14 free fermions in a nonomino

· · A ·
B C D ·
E F G H
· · I ·

A to I are unit squares. Spinless fermions fill the lowest 14 levels λₙ of the continuum −∇² in their union, which has hard walls. Bound each level and the total energy. Which level is sin πx sin πy?

Bounds are rounded outwards (lower ones down, upper ones up). Gaps and percentages come from the printed bounds.

With area 9, the Li–Yau bound on the sum is 2π×14²/9 ≥ 136.8. Cutting the region into rectangles, and freeing each side that isn't entirely wall, lowers every level. A rectangle's levels are π² times the sum of (half-waves/length)² along x and y:

piece | size | hard on | levels/π²
AD | 1×2 | right, top | (1/2)² + (1/4)² = 5/16; (1/2)² + (3/4)² = 13/16; (1/2)² + (5/4)² = 29/16; too high: (3/2)² + (1/4)² = 37/16
BCEF | 2×2 | left, bottom, top | (1/4)² + (1/2)² = 5/16; (3/4)² + (1/2)² = 13/16; (1/4)² + 1 = 17/16; (3/4)² + 1 = 25/16; (5/4)² + (1/2)² = 29/16; too high: (1/4)² + (3/2)² = 37/16
G | 1×1 | no side | 0 + 0 = 0; 0 + 1 = 1; 1 + 0 = 1; 1 + 1 = 2; too high: 0 + 2² = 4
H | 1×1 | right, bottom, top | (1/2)² + 1 = 5/4; too high: (3/2)² + 1 = 13/4
I | 1×1 | left, right, bottom | 1 + (1/2)² = 5/4; too high: 1 + (3/2)² = 13/4

Hard partitions raise every level:

piece | size | levels/π²
A, H, I | 1×1 | 1 + 1 = 2; too high: 1 + 2² = 5
BCDEFG | 3×2 | (1/3)² + (1/2)² = 13/36; (2/3)² + (1/2)² = 25/36; (1/3)² + 1 = 10/9; 1 + (1/2)² = 5/4; (2/3)² + 1 = 13/9; 1 + 1 = 2; (4/3)² + (1/2)² = 73/36; (1/3)² + (3/2)² = 85/36; (2/3)² + (3/2)² = 97/36; (4/3)² + 1 = 25/9; (5/3)² + (1/2)² = 109/36; too high: 1 + (3/2)² = 13/4

Crouzeix–Raviart levels μₙ on triangles of diameter at most h give 1/λₙ ≤ 1/μₙ + (0.1893h)² (Liu). This proves λ₁₇ ≥ 31.6, which lets the Lehmann–Goerisch method turn 16 piecewise polynomial Ritz functions into lower bounds. Level by level, there are four lower bounds and two upper ones:

n | ≥ cut | ≥ enclosing 4×4 box | ≥ Liu | ≥ Lehmann | ≤ Ritz | ≤ partitioned
1 | 0 | 1.23 | 3.25 | 3.2860 | 3.2861 | 3.57
2 | 3.08 | 3.08 | 5.92 | 5.9991 | 5.9993 | 6.86
3 | 3.08 | 3.08 | 8.52 | 8.6777 | 8.6778 | 10.97
4 | 8.01 | 4.93 | 10.60 | 10.7472 | 10.7473 | 12.34
5 | 8.01 | 6.16 | 12.00 | 12.1396 | 12.1397 | 14.26
6 | 9.86 | 6.16 | 13.88 | 14.1414 | 14.1416 | 19.74
7 | 9.86 | 8.01 | 14.55 | 14.7874 | 14.7875 | 19.74
8 | 10.48 | 8.01 | 15.88 | 16.1230 | 16.1232 | 19.74
9 | 12.33 | 10.48 | 19.35 | 19.7392 | 19.7393 | 19.74
10 | 12.33 | 10.48 | 19.45 | 19.8080 | 19.8085 | 20.02
11 | 15.42 | 11.10 | 21.50 | 21.9888 | 21.9895 | 23.31
12 | 17.88 | 12.33 | 24.06 | 24.5832 | 24.5872 | 26.60
13 | 17.88 | 12.33 | 24.59 | 25.2243 | 25.2264 | 27.42
14 | 19.73 | 15.42 | 27.14 | 27.8237 | 27.8342 | 29.89

Below, bracketing sums the cut and partitioned columns, and the finer Liu row and the last row sum theirs. The other rows are separate runs. Rows with a polynomial degree use Lehmann–Goerisch and Ritz, on meshes that are plain or graded towards the re-entrant corners. Liu's totals are compared with the last upper bound.

method | size | total ≥ | total ≤ | gap/upper | time
bracketing | 5 and 4 pieces | 147 | 255 | 42% | –
Liu, h = 0.50 | 200 edges | 173.6 | – | 23% | 40 ms
Liu, h = 0.13 | 3392 edges | 220.6 | – | 2.0% | 0.3 s
degree 2 | 57 functions | no bound, as Ritz value 16 is 38.12 | 255.4 | – | 5 ms
degree 3 | 139 functions | 198 | 228 | 13% | 10 ms
degree 3, graded | 547 functions | 215 | 227 | 5.3% | 30 ms
degree 5, graded | 2731 functions | 225.068 | 225.088 | 0.0089% | 0.1 s

The function sin πx sin πy vanishes on every grid line, so 2π² = 19.739… is an exact level. Only the enclosure of λ₉ contains it, so it is that level, and simple. It has 9 nodal domains, which is all that Courant's theorem allows.